Completing the square for a quadratic-plus-quartic potential in three dimensions

(a) A particle in three dimensions has H = −∇² + V with V = 4r⁴ − r²/2 (ħ²/2m = 1). E₀ is its lowest energy. Bound E₀ from below by factorizing H, and from above by a trial state.
(b) As in (a), with V = 4r⁴ − 2r².

Bounds are rounded outwards (lower ones down, upper ones up). Gaps, and the percentages by which bounds miss, come from the rounded numbers as printed.

(a) The ground state has no node, so work among radial states. Here ∇²ψ = ψ″ + 2ψ′/r, with weight r².

For real W(r), integrating ‖ψ′ + Wψ‖² by parts gives H = A†A + U, with A = d/dr + W and U = V + div W − W², where div W = W′ + 2W/r (it is enough to treat ψ that vanish near r = 0). As A†A ≥ 0, E₀ ≥ inf U, and a number lies under U if the difference can be written with no negative term.

With W = ar, U = 4r⁴ − (a² + 1/2)r² + 3a, and inf U is largest near a = 2.22. For W = 2r,
  div W = 6 and W² = 4r²
  U = 4r⁴ − 9r²/2 + 6
  U − 303/64 = 4r⁴ − 9r²/2 + 81/64 = 4(r² − 9/16)² ≥ 0
so E₀ ≥ 303/64 > 4.734.

With W = br² + a, U = (4 − b²)r⁴ − (2ab + 1/2)r² + 4br − a² + 2a/r, and inf U is largest near a = 0.727 and b = 1.95. For W = 23r²/12 + 3/4,
  div W = 23r/3 + 3/(2r) and W² = 529r⁴/144 + 23r²/8 + 9/16
  U = 47r⁴/144 − 27r²/8 + 23r/3 − 9/16 + 3/(2r)
  r(U − 85/16) = 47r⁵/144 − 27r³/8 + 23r²/3 − 47r/8 + 3/2 = (r − 2/3)²[(r − 3/2)²(47r/144 + 65/48) + 15r/64 + 21/64] + 13r⁴/216 + 191r³/2592 ≥ 0
so E₀ ≥ 85/16 > 5.312.

Upper bound. The mean energy of any trial state is at least E₀. The state ψ = e^(−ar²/2) has ⟨rⁿ⁺²⟩/⟨rⁿ⟩ = (n + 3)/(2a), and kinetic energy 3a/2. So ⟨H⟩ = 3a/2 + 15/a² − 3/(4a), which has a minimum near a = 2.65, and a = 5/2 gives E₀ ≤ 15/4 + 12/5 − 3/10 = 117/20 = 5.85.

A more flexible state does better. Take ψ = (1 + r²)φ with φ = e^(−15r²/8), so that ψ′/φ = −15r³/4 − 7r/4. Averaging over the normalized φ², ⟨rⁿ⁺²⟩/⟨rⁿ⟩ = 2(n + 3)/15, so ⟨r²⟩ = 2/5, ⟨r⁴⟩ = 4/15, ⟨r⁶⟩ = 56/225 and ⟨r⁸⟩ = 112/375. Then
  norm = ⟨r⁴ + 2r² + 1⟩ = 4/15 + 4/5 + 1 = 31/15
  kinetic = ⟨225r⁶/16 + 105r⁴/8 + 49r²/16⟩ = 7/2 + 7/2 + 49/40 = 329/40
  potential = ⟨4r⁸ + 15r⁶/2 + 3r⁴ − r²/2⟩ = 448/375 + 28/15 + 4/5 − 1/5 = 1373/375
and E₀ ≤ (329/40 + 1373/375)/(31/15) = 35659/6200 < 5.752.

So 5.312 ≤ E₀ ≤ 5.752, a gap of 7.6% of the zero-point energy (5.76). Numerically (uncertified) E₀ ≈ 5.7440. On the same scale the lower bounds 4.734 and 5.312 miss it by 18% and 7.5%, and the upper bounds 5.850 and 5.752 by 1.8% and 0.14%. In the numerical state, and for the last W, ⟨A†A⟩ makes up 6% of E₀ − 85/16 and ⟨U − 85/16⟩ the other 94%.

(b) With W = ar, U = 4r⁴ − (a² + 2)r² + 3a, and inf U is largest near a = 2.00. For W = 2r,
  div W = 6 and W² = 4r²
  U = 4r⁴ − 6r² + 6
  U − 15/4 = 4r⁴ − 6r² + 9/4 = 4(r² − 3/4)² ≥ 0
so E₀ ≥ 15/4 = 3.75.

With W = br² + a, U = (4 − b²)r⁴ − (2ab + 2)r² + 4br − a² + 2a/r, and inf U is largest near a = 0.544 and b = 1.90. For W = 15r²/8 + 9/16,
  div W = 15r/2 + 9/(8r) and W² = 225r⁴/64 + 135r²/64 + 81/256
  U = 31r⁴/64 − 263r²/64 + 15r/2 − 81/256 + 9/(8r)
  r(U − 10667/2304) = 31r⁵/64 − 263r³/64 + 15r²/2 − 2849r/576 + 9/8 = (r − 2/3)²[(r − 1)²(31r/64 + 59/96) + (r − 87/64)² + 135/4096] + (1375/13824)(r − 2/5)² ≥ 0
so E₀ ≥ 10667/2304 > 4.629.

With W = kr² + br + a, U = (4 − k²)r⁴ − 2bkr³ − (2ak + b² + 2)r² + (4k − 2ab)r + 3b − a² + 2a/r, and inf U is largest near a = 0.254, b = 0.575 and k = 1.58. For W = 8r²/5 + 13r/25 + 7/25,
  div W = 32r/5 + 39/25 + 14/(25r) and W² = 64r⁴/25 + 208r³/125 + 729r²/625 + 182r/625 + 49/625
  U = 36r⁴/25 − 208r³/125 − 1979r²/625 + 3818r/625 + 926/625 + 14/(25r)
  r(U − 237/50) = 36r⁵/25 − 208r⁴/125 − 1979r³/625 + 3818r²/625 − 4073r/1250 + 14/25 = (r − 9/20)²[(r − 1)²(36r/25 + 35011/17739) + (421201/798255)(r − 795/649)²] + 2918r⁴/273375 + 91r³/72900 ≥ 0
so E₀ ≥ 237/50 = 4.74.

Upper bound. The state ψ = e^(−ar²/2) has ⟨rⁿ⁺²⟩/⟨rⁿ⟩ = (n + 3)/(2a), and kinetic energy 3a/2. So ⟨H⟩ = 3a/2 + 15/a² − 3/a, which has a minimum near a = 2.47, and a = 5/2 gives E₀ ≤ 15/4 + 12/5 − 6/5 = 99/20 = 4.95.

A more flexible state does better. Take ψ = (1 + r²)φ with φ = e^(−7r²/4), so that ψ′/φ = −7r³/2 − 3r/2. Averaging over the normalized φ², ⟨rⁿ⁺²⟩/⟨rⁿ⟩ = (n + 3)/7, so ⟨r²⟩ = 3/7, ⟨r⁴⟩ = 15/49, ⟨r⁶⟩ = 15/49 and ⟨r⁸⟩ = 135/343. Then
  norm = ⟨r⁴ + 2r² + 1⟩ = 15/49 + 6/7 + 1 = 106/49
  kinetic = ⟨49r⁶/4 + 21r⁴/2 + 9r²/4⟩ = 15/4 + 45/14 + 27/28 = 111/14
  potential = ⟨4r⁸ + 6r⁶ − 2r²⟩ = 540/343 + 90/49 − 6/7 = 876/343
and E₀ ≤ (111/14 + 876/343)/(106/49) = 7191/1484 < 4.846.

So 4.740 ≤ E₀ ≤ 4.846, a gap of 2.1% of the zero-point energy (5.08). Numerically (uncertified) E₀ ≈ 4.8335. On the same scale the lower bounds 3.750, 4.629 and 4.740 miss it by 21%, 4.0% and 1.8%, and the upper bounds 4.950 and 4.846 by 2.3% and 0.25%. In the numerical state, and for the last W, ⟨A†A⟩ makes up 2% of E₀ − 237/50 and ⟨U − 237/50⟩ the other 98%.